Solvable potentials from below for a well between two plateaus

(a) A particle on the line has H = −d²/dx² + V with V = 9 tanh³x + 12 tanh²x − 9 tanh x (ħ²/2m = 1). E₀ < E₁ < … are its levels. Bound the first levels from below, each by its own solvable potential, and enclose the spacing E₁ − E₀.
(b) As in (a), with V = 9 tanh³x + 20 tanh²x − 9 tanh x.

Bounds are rounded outwards (lower ones down, upper ones up). Percentages and bounds on E₁ − E₀ come from the rounded numbers as printed.

(a) Put t = tanh x ∈ (−1, 1), so that t′ = 1 − t² and V = 9t³ + 12t² − 9t, which tends to 12 on the left and 12 on the right.

By the min–max principle, V ≥ V₀ + C everywhere puts each level at least C above the matching level of V₀. The best V₀ can differ for each n.

Level n = 0. The Rosen–Morse potential V₀ = 88t²/9 − 32t/9 has levels eₙ = 88/9 − (8/3 − n)² − (256/81)/(8/3 − n)² while 8/3 − n > 4/3, and a continuum from 56/9. Since
  V − V₀ + 4/3 = 9t³ + 20t²/9 − 49t/9 + 4/3 = (t + 1)[9(t − 61/162)² + 167/2916] ≥ 0
min–max gives E₀ ≥ 20/9 − 4/3 = 8/9.

Level n = 1. The Rosen–Morse potential V₀ = 12t² − 2t has levels eₙ = 12 − (3 − n)² − 1/(3 − n)² while 3 − n > 1, and a continuum from 10. Since
  V − V₀ + 5/2 = 9t³ − 7t + 5/2 = 9(t − 1/2)²(t + 1) + (1/4)(1 − t) ≥ 0
min–max gives E₁ ≥ 31/4 − 5/2 = 21/4.

Level n = 2. The Rosen–Morse potential V₀ = 63t²/4 − 7t/8 has levels eₙ = 63/4 − (7/2 − n)² − (49/256)/(7/2 − n)² while 7/2 − n > √7/4, and a continuum from 119/8. Since
  V − V₀ + 37/8 = 9t³ − 15t²/4 − 65t/8 + 37/8 = (t + 1)[9(t − 17/24)² + 7/64] ≥ 0
min–max gives E₂ ≥ 7727/576 − 37/8 = 5063/576.

Upper bounds. The eigenvalues of H on any two-dimensional subspace, its Ritz values, lie above E₀ and E₁ in turn. Take φ = e^x·sech³x and the orthogonal χ = (t − 1/3)φ. Matrix elements are taken as (g, Hh) = ∫(g′h′ + Vgh). Averaging over the normalized φ², (n + 6)⟨tⁿ⁺¹⟩ = n⟨tⁿ⁻¹⟩ + 2⟨tⁿ⟩, so ⟨t⟩ = 1/3, ⟨t²⟩ = 5/21, ⟨t³⟩ = 1/7, ⟨t⁴⟩ = 1/9 and ⟨t⁵⟩ = 5/63. Then
  (φ, Hφ) = ⟨9t³ + 21t² − 15t + 1⟩ = 9/7 + 5 − 5 + 1 = 16/7
  (φ, Hχ) = ⟨9t⁴ + 21t³ − 23t² + 3t + 2/3⟩ = 1 + 3 − 115/21 + 1 + 2/3 = 4/21
  (χ, Hχ) = ⟨9t⁵ + 22t⁴ − 32t³ + 6t² + 5t/3 + 4/9⟩ = 5/7 + 22/9 − 32/7 + 10/7 + 5/9 + 4/9 = 64/63
  ‖χ‖² = ⟨t² − 2t/3 + 1/9⟩ = 5/21 − 2/9 + 1/9 = 8/63
The Ritz values solve (E − 16/7)(E − 8) = 2/7, so E₀ ≤ 36/7 − √((20/7)² + 2/7) = 36/7 − 3√46/7 < 2.3 and E₁ ≤ 36/7 + √((20/7)² + 2/7) = 36/7 + 3√46/7 < 8.1.

So 0.8 ≤ E₀ ≤ 2.3 and 5.2 ≤ E₁ ≤ 8.1, which gives 2.9 ≤ E₁ − E₀ ≤ 7.3. Numerically (not certified) the levels are 2.13, 7.90 and 11.18, so the lower bounds 0.8, 5.2 and 8.7 miss by 23%, 47% and 43% of the first spacing.

(b) Put t = tanh x ∈ (−1, 1), so that t′ = 1 − t² and V = 9t³ + 20t² − 9t, which tends to 20 on the left and 20 on the right.

Level n = 0. The Rosen–Morse potential V₀ = 414t²/25 − 108t/25 has levels eₙ = 414/25 − (18/5 − n)² − (2916/625)/(18/5 − n)² while 18/5 − n > 3√6/5, and a continuum from 306/25. Since
  V − V₀ + 22/25 = 9t³ + 86t²/25 − 117t/25 + 22/25 = (t + 1)[9(t − 139/450)² + 479/22500] ≥ 0
min–max gives E₀ ≥ 81/25 − 22/25 = 59/25.

Level n = 1. The Rosen–Morse potential V₀ = 20t² − 2t has levels eₙ = 20 − (4 − n)² − 1/(4 − n)² while 4 − n > 1, and a continuum from 18. Since
  V − V₀ + 5/2 = 9t³ − 7t + 5/2 = 9(t − 1/2)²(t + 1) + (1/4)(1 − t) ≥ 0
min–max gives E₁ ≥ 98/9 − 5/2 = 151/18.

Level n = 2. With the same comparison to V₀ = 20t² − 2t, min–max gives E₂ ≥ 63/4 − 5/2 = 53/4.

Upper bounds. Take φ = e^(x/2) sech³x and the orthogonal χ = (t − 1/6)φ. Averaging over the normalized φ², (n + 6)⟨tⁿ⁺¹⟩ = n⟨tⁿ⁻¹⟩ + ⟨tⁿ⟩, so ⟨t⟩ = 1/6, ⟨t²⟩ = 1/6, ⟨t³⟩ = 1/16, ⟨t⁴⟩ = 1/16 and ⟨t⁵⟩ = 1/32. Then
  (φ, Hφ) = ⟨9t³ + 29t² − 12t + 1/4⟩ = 9/16 + 29/6 − 2 + 1/4 = 175/48
  (φ, Hχ) = ⟨9t⁴ + 61t³/2 − 52t²/3 − 3t/4 + 11/24⟩ = 9/16 + 61/32 − 26/9 − 1/8 + 11/24 = −25/288
  (χ, Hχ) = ⟨9t⁵ + 33t⁴ − 281t³/12 − 25t²/9 + 19t/12 + 121/144⟩ = 9/32 + 33/16 − 281/192 − 25/54 + 19/72 + 121/144 = 2629/1728
  ‖χ‖² = ⟨t² − t/3 + 1/36⟩ = 1/6 − 1/18 + 1/36 = 5/36
The Ritz values solve (E − 175/48)(E − 2629/240) = 125/2304, so E₀ ≤ 73/10 − √((877/240)² + 125/2304) < 3.7 and E₁ ≤ 73/10 + √((877/240)² + 125/2304) < 11.0.

So 2.3 ≤ E₀ ≤ 3.7 and 8.3 ≤ E₁ ≤ 11.0, which gives 4.6 ≤ E₁ − E₀ ≤ 8.7. Numerically (not certified) the levels are 3.38, 10.85 and 16.08, so the lower bounds 2.3, 8.3 and 13.2 miss by 14%, 34% and 39% of the first spacing.